Weighted clusters for the transverse-field Ising ferromagnet on the bond-decorated martini lattice, J = (−1, −1, −1), h = 2

Spins 1/2 with Pauli matrices X, Y, Z sit on the infinite martini lattice with an extra site on every bond. Its 2D cell has ten sites (A1 to A3, B, C1 to C3, D1 to D3), and D2(0,1) is D2 shifted by (0,1) cells. Each cell's twelve bonds form three symmetry classes:
class 1, J₁ = −1: A1–C1, A1–C3, A2–C1, A2–C2, A3–C2, A3–C3 (making hexagons)
class 2, J₂ = −1: A1–D2, A2–D1, A3–D3 (making dimers)
class 3, J₃ = −1: B–D1, B–D2(0,1), B–D3(1,0) (making three-arm stars)
H = Σ J ZᵢZⱼ − h Σ Xᵢ counts each bond once, with h = 2. Bound the ground-state energy per site, e.

Bounds are rounded outwards (lower ones down, upper ones up). Gaps and percentages come from the printed numbers.

Let z₁, z₂, z₃ be the means of ⟨ZZ⟩ over each class and x(A), x(B), x(C), x(D) those of ⟨X⟩ over each letter's sites. Then e = −0.6 z₁ − 0.3 z₂ − 0.3 z₃ − 0.6 x(A) − 0.2 x(B) − 0.6 x(C) − 0.6 x(D). A site's X term anticommutes with its half of its bonds, of norm 1.5 at an A site, 1.5 at a B site, 1 at a C site and 1 at a D site. Their squares add, so e ≥ −(3/10)√(2² + 1.5²) − (1/10)√(2² + 1.5²) − (3/10)√(2² + 1²) − (3/10)√(2² + 1²) ≥ −2.3417.

Any state bounds e from above. These repeat a unit along the given cell vectors, perhaps with commuting or disjoint gates on top, so that interval arithmetic can evaluate them on the infinite lattice.
optimized unit | repeated by | e ≤
ten unentangled spins | (1,0) (0,1) | −2.0396
ten spins with 12 commuting gates exp(−iθSᶻSᶻ), one a bond, in local axes | (1,0) (0,1) | −2.1425
one 10-site cluster | (1,0) (0,1) | −2.1287
two 10-site clusters joined by three 4-site gates | (1,0) (1,−2) | −2.1542

For Anderson's cluster bound, spread one cell's total couplings, −6 for z₁, −3 for z₂, −3 for z₃, −6 for x(A), −2 for x(B), −6 for x(C) and −6 for x(D), over the matching terms in a cluster, to make an operator W. Averaged over its symmetry copies, ⟨W⟩ = 10e in the ground state, so e ≥ λ/10 for its lowest eigenvalue λ. The weights can be tuned, and other terms added with weights that cancel over equivalent places, since neither changes that average. These are five of 31 clusters tried with tuned weights, each the best trade-off of bound and simplicity in its size range, except IV, picked as a weaker contrast:
I, a class-1 bond with its three neighbours and one further site: A1, C1, C3, D2, A2, B(0,−1)
II, a class-1 bond with its three neighbours and three further sites: A1, C1, C3, D2, A2, A3, B(0,−1), D3(1,−1)
III, A1 with its three neighbours and seven further sites: A1, D2, B(0,−1), C1, C3, A2, A3, D1(0,−1), D3(1,−1), A2(0,−1), A3(1,−1)
IV, a class-3 bond with its three neighbours and six further sites: B, D1, A2, D2(0,1), D3(1,0), A1(0,1), A3(1,0), C3(1,0), C3(0,1), A1(1,0), A3(0,1)
V, A1 with its three neighbours and eight further sites: A1, D2, B(0,−1), C1, C3, A2, A3, C2, D1(0,−1), D3(1,−1), A2(0,−1), A3(1,−1)

The table has certified lower bounds on e, with the number of free weights in brackets. The gap is from a row's best bound to the best trial state's energy, relative to that energy's magnitude, 2.1542.
cluster | sites | bonds by class | equal weights | tuned weights | added pair terms | added three-site terms | gap | seconds
I | 6 | 3+1+1 | −2.2155 | −2.1816 (4) | −2.1810 (14) | −2.1809 (43) | 1.2% | 0.1
II | 8 | 4+1+2 | −2.2303 | −2.1682 (8) | −2.1664 (37) | −2.1663 (160) | 0.56% | 0.8
III | 11 | 4+3+3 | −2.2003 | −2.1607 (6) | −2.1586 (30) | not run | 0.20% | 1
IV | 11 | 4+3+3 | −2.1989 | −2.1825 (6) | −2.1819 (27) | not run | 1.3% | 1
V | 12 | 6+3+3 | −2.1867 | −2.1602 (8) | −2.1579 (40) | not run | 0.17% | 4
On V, tuned weights close 82% of the gap from −2.1867 and added pair terms 7.1%. The 8 sites of II beat the 11 of IV by 0.0156.

Number the sites of III from 1 to 11. Each row's terms share its weight evenly.
for | terms | equal weight | mean in a ground state of that W | tuned weight
z₁ | 1–4, 1–5 | −3 | 0.405 | −4.44
z₁ | 4–6, 5–7 | −3 | 0.389 | −1.56
z₂ | 1–2 | −1 | 0.347 | −2.62
z₂ | 8–10, 9–11 | −2 | 0.314 | −0.38
z₃ | 2–3 | −1 | 0.281 | −1.67
z₃ | 3–8, 3–9 | −2 | 0.276 | −1.33
x(A) | 1 | −1.2 | 0.779 | −5.76
x(A) | 6, 7 | −2.4 | 0.907 | −0.2
x(A) | 10, 11 | −2.4 | 0.948 | −0.04
x(B) | 3 | −2 | 0.891 | −2
x(C) | 4, 5 | −6 | 0.862 | −6
x(D) | 2 | −2 | 0.904 | −4.47
x(D) | 8, 9 | −4 | 0.916 | −1.53
Equal weights let x(A) be 0.779 on site 1 but 0.948 on the equivalent site 10. Tuning gives these two terms the weights −5.8 and −0.020, and both means become 0.886 in a mixture of the tuned W's lowest states. With these rounded weights, interval Cholesky factorization proves W ≥ −21.6066, so e ≥ −2.1607.

That optimum still tells apart operators that the lattice makes equivalent. Added terms equalize the set below, the best of up to four tried, using one of the 24 further free weights.
added terms | mean beforehand | weight
Z₁Z₆, Z₁Z₇ | 0.172 | −0.075
Z₆Z₇ | 0.345 | 0.075
The 13 earlier weights are now −4.478, −1.522, −2.597, −0.403, −1.651, −1.349, −5.904, 0, −0.096, −2, −6, −4.41, −1.59. With this rounding, W ≥ −21.5977, so e ≥ −2.1598, a gain of 0.0009. The table's −2.1586 comes from a separate certificate, with all 30 free weights tuned to seven decimals.

The best lower bound is the table's entry for V with added pair terms, whose certificate isn't printed. So −2.1579 ≤ e ≤ −2.1542, which is 0.1146 to 0.1183 below the unentangled state's −2.0396. Quantum Monte Carlo on 1000 sites at temperature 1/10 gives an uncertified −2.1557 ± 0.0005.
uncertified mean | optimum of cluster V | best trial state | difference × coefficient in e
z₁ | 0.2848 | 0.2727 | 0.0073
z₂ | 0.2842 | 0.2599 | 0.0073
z₃ | 0.2809 | 0.2539 | 0.0081
x(A) | 0.8900 | 0.8990 | −0.0054
x(B) | 0.8898 | 0.9067 | −0.0034
x(C) | 0.9214 | 0.9267 | −0.0032
x(D) | 0.9210 | 0.9329 | −0.0071
The last column adds up to 0.0036, which differs from cluster V's gap of 0.0037 owing to rounding.

Retuning cluster III, without added terms, at other values of h gives these bounds, beside some of its uncertified means:
h | e ≥ | x(A) | x(B) | x(C) | x(D)
0.5 | −1.2545 | 0.17 | 0.17 | 0.25 | 0.25
1 | −1.4225 | 0.40 | 0.40 | 0.51 | 0.50
1.5 | −1.7339 | 0.74 | 0.74 | 0.80 | 0.80
2.5 | −2.6247 | 0.93 | 0.94 | 0.95 | 0.95
3 | −3.1025 | 0.96 | 0.96 | 0.97 | 0.97
4 | −4.0760 | 0.98 | 0.98 | 0.98 | 0.98
Used as a trial state at another h, the original ground state has energy e + (−0.3 x(A) − 0.1 x(B) − 0.3 x(C) − 0.3 x(D))(h − 2), which can't be below that row's bound. Since e ≤ −2.1542, h = 2.5 gives 0.3 x(A) + 0.1 x(B) + 0.3 x(C) + 0.3 x(D) ≤ (−2.6247 + 2.1542)/(−0.5) ≤ 0.941 and h = 1.5 gives 0.3 x(A) + 0.1 x(B) + 0.3 x(C) + 0.3 x(D) ≥ (−1.7339 + 2.1542)/0.5 ≥ 0.840.